A sum of squares for an Ising–XXZ model on the complete bipartite graph of 2 + 4 sites

Each site has a spin ½ with Pauli matrices X, Y, Z, and a string is a product of these. Enclose the lowest eigenvalue E₀ of
  (a) H = −2Z₁Z₃ − 2Z₁Z₄ − 2Z₁Z₅ − 2Z₁Z₆ − 2Z₂Z₃ − 2Z₂Z₄ − 2Z₂Z₅ − 2Z₂Z₆ + X₂X₅ + Y₂Y₅ + X₁X₆ + Y₁Y₆
  (b) H = −Z₁Z₃ − Z₁Z₄ − Z₁Z₅ − Z₁Z₆ − Z₂Z₃ − Z₂Z₄ − Z₂Z₅ − Z₂Z₆ + 2X₁X₅ + 2Y₁Y₅ + 2X₂X₄ + 2Y₂Y₄
  (c) H = Z₁Z₃ + Z₁Z₄ + Z₁Z₅ + Z₁Z₆ + Z₂Z₃ + Z₂Z₄ + Z₂Z₅ + Z₂Z₆ + X₁X₆ + Y₁Y₆ + X₂X₃ + Y₂Y₃

Bounds are rounded outwards (lower ones down, upper ones up). Unless stated otherwise, percentages come from the rounded numbers as printed.

(a) Giving each term its own lowest eigenvalue, E₀ ≥ −20. The aim is to write the energy as a constant plus squares A†A, whose means cannot be negative. H is unchanged by the site permutations (3 4) and (1 2)(5 6). Average the ground state over the group that these generate, and write ≃ between operators that then have equal means. Then H ≃ −8Z₁Z₃ − 4Z₁Z₅ − 4Z₁Z₆ + 2X₁X₆ + 2Y₁Y₆. In A†A, two strings with real coefficients leave a cross term only if they commute, and a relative factor i reverses that. Take
  A₁ = Z₂Z₃ + iY₂Z₃X₅ − iX₂Z₃Y₅ − Z₃Z₅
    A₁†A₁ = 4 + 4X₂X₅ + 4Y₂Y₅ − 4Z₂Z₅ ≃ 4 + 4X₁X₆ + 4Y₁Y₆ − 4Z₁Z₆
Let W = A₁†A₁, and compare it with the energy term by term:
operator | coefficient in W | in 2H
Z₁Z₃ | 0 | −16
Z₁Z₅ | 0 | −8
Z₁Z₆ | −4 | −8
X₁X₆ | 4 | 4
Y₁Y₆ | 4 | 4
1 | 4 | 0
So 2H ≃ W − 4 − 16Z₁Z₃ − 8Z₁Z₅ − 4Z₁Z₆. As ⟨W⟩ ≥ 0 and no string's mean exceeds 1 in size, E₀ ≥ (−4 − 16 − 8 − 4)/2 = −16.

For an upper bound, take the uniform mixture with Z₁Z₃ = Z₂Z₃ = Z₁Z₄ = Z₂Z₅ = Z₂Z₆ = 1. Only products of the fixed strings have nonzero means, so ⟨Z₁Z₅⟩ = ⟨Z₁Z₆⟩ = ⟨Z₂Z₄⟩ = 1, ⟨X₂X₅⟩ = ⟨Y₂Y₅⟩ = ⟨X₁X₆⟩ = ⟨Y₁Y₆⟩ = 0. This gives ⟨H⟩ = −2 − 2 − 2 − 2 − 2 − 2 − 2 − 2 = −16. The bounds meet, so E₀ = −16.

(b) Term by term, E₀ ≥ −16. H is unchanged by the site permutations (3 6) and (1 2)(4 5). Average the ground state over the group that these generate, and write ≃ between operators that then have equal means. Then H ≃ −4Z₁Z₃ − 2Z₁Z₄ − 2Z₁Z₅ + 4X₁X₅ + 4Y₁Y₅. Take
  A₁ = 8 − 2Z₂Z₅ − 5Z₂Z₆ + 5X₂X₄ + 5Y₂Y₄ − Z₄Z₆
    A₁² = 144 − 32Z₂Z₅ − 80Z₂Z₆ + 80X₂X₄ + 80Y₂Y₄ − 16Z₄Z₆ + 20Z₅Z₆ + 4Z₂Z₄Z₅Z₆ − 40Z₂Z₄ ≃ 144 − 32Z₁Z₄ − 80Z₁Z₃ + 80X₁X₅ + 80Y₁Y₅ + 4Z₃Z₄ + 4Z₁Z₃Z₄Z₅ − 40Z₁Z₅
Let W = A₁²:
operator | in W | in 20H
Z₁Z₃ | −80 | −80
Z₁Z₄ | −32 | −40
Z₁Z₅ | −40 | −40
X₁X₅ | 80 | 80
Y₁Y₅ | 80 | 80
Z₃Z₄ | 4 | 0
Z₁Z₃Z₄Z₅ | 4 | 0
1 | 144 | 0
So 20H ≃ W − 144 − 8Z₁Z₄ − 4Z₃Z₄ − 4Z₁Z₃Z₄Z₅. Thus E₀ ≥ (−144 − 8 − 4 − 4)/20 = −8.

For an upper bound, take these blocks side by side (unnormalized, with Z = 1 on ↑):
  |↓⟩ on site 1, with ⟨X₁⟩ = ⟨Y₁⟩ = 0, ⟨Z₁⟩ = −1
  |↓⟩ on site 2, with ⟨X₂⟩ = ⟨Y₂⟩ = 0, ⟨Z₂⟩ = −1
  |↓⟩ on site 3, with ⟨Z₃⟩ = −1
  |↓⟩ on site 4, with ⟨X₄⟩ = ⟨Y₄⟩ = 0, ⟨Z₄⟩ = −1
  |↓⟩ on site 5, with ⟨X₅⟩ = ⟨Y₅⟩ = 0, ⟨Z₅⟩ = −1
  |↓⟩ on site 6, with ⟨Z₆⟩ = −1
A term's mean is the product of its parts' means in the blocks. This gives ⟨H⟩ = −(−1)·(−1) − (−1)·(−1) − (−1)·(−1) − (−1)·(−1) − (−1)·(−1) − (−1)·(−1) − (−1)·(−1) − (−1)·(−1) = −8. The bounds meet, so E₀ = −8.

(c) Term by term, E₀ ≥ −12. H is unchanged by the site permutations (4 5) and (1 2)(3 6). Average the ground state over the group that these generate, and write ≃ between operators that then have equal means. Then H ≃ 2Z₁Z₃ + 4Z₁Z₄ + 2Z₁Z₆ + 2X₁X₆ + 2Y₁Y₆. Take
  A₁ = 6Z₂Z₄ − 10X₁X₆ + 4iY₂X₃Z₄ + 9iY₁Z₄X₆
    A₁†A₁ = 233 − 120X₁Z₂Z₄X₆ + 48X₂X₃ + 180Z₁Z₄ + 72Y₁Y₂X₃X₆ ≃ 233 − 120Z₁X₂X₃Z₄ + 48X₁X₆ + 180Z₁Z₄ + 72Y₁Y₂X₃X₆
  A₂ = 4 − 10Z₂Z₃ + 12X₂X₃ − 4iZ₁Y₂X₃ − 9iY₂X₃Z₅ + 4iY₁Z₅X₆ − 12Z₁Z₂
    A₂†A₂ = 517 − 80Z₂Z₃ + 192X₂X₃ + 240Y₂Y₃ + 240Z₁Z₃ + 216Z₂Z₅ + 72Z₁Z₅ − 72Y₁Y₂X₃X₆ + 216Z₁X₂X₃Z₅ − 96X₁Z₂Z₅X₆ ≃ 517 − 80Z₁Z₆ + 192X₁X₆ + 240Y₁Y₆ + 240Z₁Z₃ + 288Z₁Z₄ − 72Y₁Y₂X₃X₆ + 120Z₁X₂X₃Z₄
Let W = A₁†A₁ + A₂†A₂:
operator | in W | in 120H
Z₁Z₃ | 240 | 240
Z₁Z₄ | 180 + 288 = 468 | 480
Z₁Z₆ | −80 | 240
X₁X₆ | 48 + 192 = 240 | 240
Y₁Y₆ | 240 | 240
Z₁X₂X₃Z₄ | −120 + 120 = 0 | 0
Y₁Y₂X₃X₆ | 72 − 72 = 0 | 0
1 | 233 + 517 = 750 | 0
So 120H ≃ W − 750 + 12Z₁Z₄ + 320Z₁Z₆. Thus E₀ ≥ (−750 − 12 − 320)/120 = −541/60 ≥ −9.0167.

For an upper bound, take these blocks side by side:
  4|↑↓↓⟩ − |↓↓↑⟩ on sites 1, 4 and 6, with ⟨Z₁⟩ = 15/17, ⟨Z₄⟩ = ⟨Z₁Z₆⟩ = −1, ⟨Z₆⟩ = ⟨Z₁Z₄⟩ = −15/17, ⟨X₁X₆⟩ = ⟨Y₁Y₆⟩ = −8/17
  4|↑↓↓⟩ − |↓↑↓⟩ on sites 2, 3 and 5, with ⟨Z₂⟩ = 15/17, ⟨Z₃⟩ = ⟨Z₂Z₅⟩ = −15/17, ⟨Z₅⟩ = ⟨Z₂Z₃⟩ = −1, ⟨X₂X₃⟩ = ⟨Y₂Y₃⟩ = −8/17
This gives ⟨H⟩ = (15/17)·(−15/17) − 15/17 + (15/17)·(−1) − 1 − 1 + (15/17)·(−1) − 15/17 + (15/17)·(−15/17) − 8/17 − 8/17 − 8/17 − 8/17 = −2592/289 ≤ −8.9688.

Hence −9.0167 ≤ E₀ ≤ −8.9688, a gap of 0.53% of the trial energy's depth below the spectrum's mean (at 0). Numerically (uncertified) E₀ ≈ −8.9879, so the lower bound has 60% of the slack. Of the unrounded lower bound's slack in the ground state, in shares rounded to add up, the squares in turn hold 7%, 48%, and the leftover terms 45%.